Spin-3/2 Ising model on the star lattice, with J₁, J₂, J₃ and D

The infinite star lattice has sites (0,−5), (−5,0), (5,0), (3,1), (1,3), (0,5), repeated with periods (4,4) and (−4,8), with metric R² = x² + xy + y². Each site has a doubled spin S = ±1 or ±3, and H = Σ J SᵢSⱼ + Σ D Sᵢ², counting each pair once, with couplings labelled by symmetry class.

class | R² | example | pairs per site
1 | 3 | (5,0) to (3,1) | 1
2 | 4 | (3,1) to (1,3) | 1/2
3 | 13 | (5,0) to (1,3) | 2

Bound the ground-state energy per site, E₀, for (J₁, J₂, J₃, D) = (3, 1, 1, 3), (3, −3, 1, 1), (5, −2, −1, 2) and (6, 5, 1, 5).

With spatial averages Q = ⟨S²⟩ and C = ⟨SᵢSⱼ⟩, the energy per site is E = J₁C₁ + (1/2)J₂C₂ + 2J₃C₃ + DQ. An inequality that holds in every state of a small cluster can be averaged over all the cluster's symmetry images. That makes it a linear constraint on these moments in any configuration, periodic or not. Below, a, b, c, … are the values on a cluster's sites, in order, and brackets give the classes of their pairs. Each step adds a constraint that the last optimum violates, and minimizes E again. The steps were picked from a wider search, with the final certificate known.

For (3, 1, 1, 3), E = 3Q + 3C₁ + (1/2)C₂ + 2C₃. Term by term, E ≥ −93/2 at the moments (Q, C₁, C₂, C₃) = (1, −9, −9, −9).
On the pair a (5,0), b (3,1) [in class 1], ⟨(a+b)²⟩ = 2Q + 2C₁, so L₁ = Q + C₁ ≥ 0. It was −8 at the last optimum; now linear programming gives E ≥ −45/2 at (1, −1, −9, −9).
On the triangle a (4,−1), b (5,0), c (1,3) [ab in class 1; ac, bc in 3], ⟨(a+b+c)²⟩ = 3Q + 2C₁ + 4C₃ ≥ 1, as the sum is odd, so L₂ = −1 + 3Q + 2C₁ + 4C₃ ≥ 0. It was −36; now E ≥ −17/2 at (9, −9, −9, −2).
On (4,−1), (5,0), (3,1) [all pairs in class 1], (a+b+c)² ≥ 1 gives L₃ = −1 + 3Q + 6C₁ ≥ 0. It was −28; now E ≥ −19/6 at (1, −1/3, −9, −1/3).
On (5,0), (3,1), (1,3) [ab in 1; bc in 2; ac in 3], (a+b+c)² ≥ 1 gives L₄ = −1 + 3Q + 2C₁ + 2C₂ + 2C₃ ≥ 0. It was −52/3; now E ≥ 7/6 at (1, −1/3, −1/3, −1/3).
The certificate is E − 7/6 = (3/8)L₂ + (7/24)L₃ + (1/4)L₄ + (1/4)(−1 + Q), in which no term is negative. From above, a search of periodic cells suggests S = −1 where x + y ≡ 0, 3, 5 mod 8; otherwise S = +1 (12-site cell). Per cell SᵢSⱼ sums to −4 over 12, −2 over 6 and −8 over 24 pairs, which matches the optimum, so E₀ = 7/6.
Relative to the ordering energy (a uniformly random configuration’s energy minus this one’s), 15 − 7/6 = 83/6, the gap went 345%, 171%, 70%, 31%, 0, and dropping one constraint reopens it to 94% (L₂), 45% (L₃) or 31% (L₄). For general couplings the multipliers are (4J₃ − J₂)/8 on L₂, (4J₁ − J₂ − 4J₃)/24 on L₃, J₂/4 on L₄ and (4D − 2J₁ − J₂ − 4J₃)/4 on (−1 + Q). Varying D alone, the proof holds for D ≥ 11/4.

For (3, −3, 1, 1), E = Q + 3C₁ − (3/2)C₂ + 2C₃. With L₁ to L₄, E ≥ −157/6 at (9, −13/3, 9, −13/3).
On the sites of L₂, ab + ac + bc ≥ −9 in all 4³ states, so L₅ = 9 + C₁ + 2C₃ ≥ 0. It was −4; now E ≥ −133/6 at (19/3, −3, 9, −3).
On (3,1), (1,3) [in class 2], ⟨(a−b)²⟩ = 2Q − 2C₂, so L₆ = Q − C₂ ≥ 0. It was −8/3, but (9, −13/3, 9, −7/3) still reaches −133/6.
On the sites of L₃, ab + ac + bc ≥ −9 in all 4³ states, so L₇ = 3 + C₁ ≥ 0. It was −4/3; now E ≥ −39/2 at (9, −3, 9, −3).
The certificate is E + 39/2 = L₅ + L₆ + 2L₇ + (1/2)(9 − C₂). Take S = −3 where y ≡ 0 mod 2; otherwise S = +3 (6-site cell). Per cell SᵢSⱼ sums to −18 over 6, 27 over 3 and −36 over 12 pairs, which matches the optimum, so E₀ = −39/2.
Relative to the ordering energy, 5 + 39/2 = 49/2, the gap went 27%, 11%, 11%, 0, and dropping one constraint reopens it to 16% (L₅), 11% (L₆) or 11% (L₇). As C₃ = −3 + (1/2)L₅ − (1/2)L₇, any configuration within ε of E₀ has −3 − (1/4)ε ≤ C₃ ≤ −3 + (1/2)ε.

For (5, −2, −1, 2), E = 2Q + 5C₁ − C₂ − 2C₃. With L₁ to L₇, E ≥ −80/3 at (19/3, −3, 19/3, 9).
On the sites of L₄, (a+b−c)² ≥ 1 gives L₈ = −1 + 3Q + 2C₁ − 2C₂ − 2C₃ ≥ 0. It was −56/3; now E ≥ −52/3 at (19/3, −3, −3, 9).
On the sites of L₂, (a+b−c)² ≥ 1 gives L₉ = −1 + 3Q + 2C₁ − 4C₃ ≥ 0. It was −24; now E ≥ −12 at (9, −3, 5, 5).
On the sites of L₄, ab − ac − bc ≥ −9 in all 4³ states, so L₁₀ = 9 + C₁ − C₂ − C₃ ≥ 0. It was −4; now E ≥ −34/3 at (19/3, −3, 3, 3).
On a (4,−1), b (5,0), c (3,1), d (1,3) [ab, ac, bc in 1; cd in 2; ad, bd in 3], ⟨(a+b+c−d)²⟩ = 4Q + 6C₁ − 2C₂ − 4C₃, so L₁₁ = 2Q + 3C₁ − C₂ − 2C₃ ≥ 0. It was −16/3; now E ≥ −6 at (19/3, −3, 19/3, −4/3).
The certificate is E + 6 = 2L₇ + L₁₁. Take S = −3 where x − y ≡ 1, 2, 3 mod 8; otherwise S = +3 (12-site cell). Per cell SᵢSⱼ sums to −36 over 12, 18 over 6 and 72 over 24 pairs, and the moments are (9, −3, 3, 3), so E₀ = −6.
Relative to the ordering energy, 10 + 6 = 16, the gap went 129%, 71%, 38%, 33%, 0, and dropping one constraint reopens it to 17% (L₇) or 33% (L₁₁). The simpler choice of S = −3 where 4x − y ≡ 4, 8 mod 12; S = +3 for 5, 7; otherwise S = −1 (6-site cell) has moments (19/3, −3, 19/3, −3), so the certificate's nonzero term is L₁₁ = 10/3, and it lies 10/3 above the lower bound.

For (6, 5, 1, 5), E = 5Q + 6C₁ + (5/2)C₂ + 2C₃. With L₁ to L₁₁, E ≥ −17/6 at (19/3, −3, −9, 3).
On the sites of L₆, ⟨(a+b)²⟩ = 2Q + 2C₂, so L₁₂ = Q + C₂ ≥ 0. It was −8/3; now E ≥ −3/2 at (19/3, −3, −19/3, 1/3).
On the sites of L₄, (a+2b+2c)² ≥ 1 gives L₁₃ = −1 + 9Q + 4C₁ + 8C₂ + 4C₃ ≥ 0. It was −16/3; now E ≥ −5/6 at (19/3, −3, −5, −1).
On the sites of L₁₁, ⟨(a+b+2c+d)²⟩ = 7Q + 10C₁ + 4C₂ + 4C₃ ≥ 1, so L₁₄ = −1 + 7Q + 10C₁ + 4C₂ + 4C₃ ≥ 0. It was −32/3; now E ≥ 7/6 at (1, −1/3, −1, 1/3).
The certificate is E − 7/6 = (1/12)L₉ + (1/6)L₁₂ + (7/12)L₁₄ + (1/2)(−1 + Q). Take S = −1 where 2x + y ≡ 4, 5 mod 6; otherwise S = +1 (6-site cell). Per cell SᵢSⱼ sums to −2 over 6, −3 over 3 and 4 over 12 pairs, which matches the optimum, so E₀ = 7/6.
Relative to the ordering energy, 25 − 7/6 = 143/6, the gap went 17%, 11%, 8.4%, 0, and dropping one constraint reopens it to 8.4% (L₁₄). Dropping just L₉ or L₁₂ costs nothing. For general couplings the multipliers are (J₁ − 5J₃)/12 on L₉, (3J₂ − 2J₁ − 2J₃)/6 on L₁₂, (J₁ + J₃)/12 on L₁₄ and (2J₃ + 2D − J₁ − J₂)/2 on (−1 + Q). Varying D alone, the proof holds for D ≥ 9/2. Below 9/2 the structure is beaten by S = −1 where 4x − y ≡ 8 mod 12; S = +1 for 4; S = −3 for 1, 5; otherwise S = +3 (6-site cell), with moments (19/3, −3, −19/3, 3).

The searches whose results were kept took 0.2 s.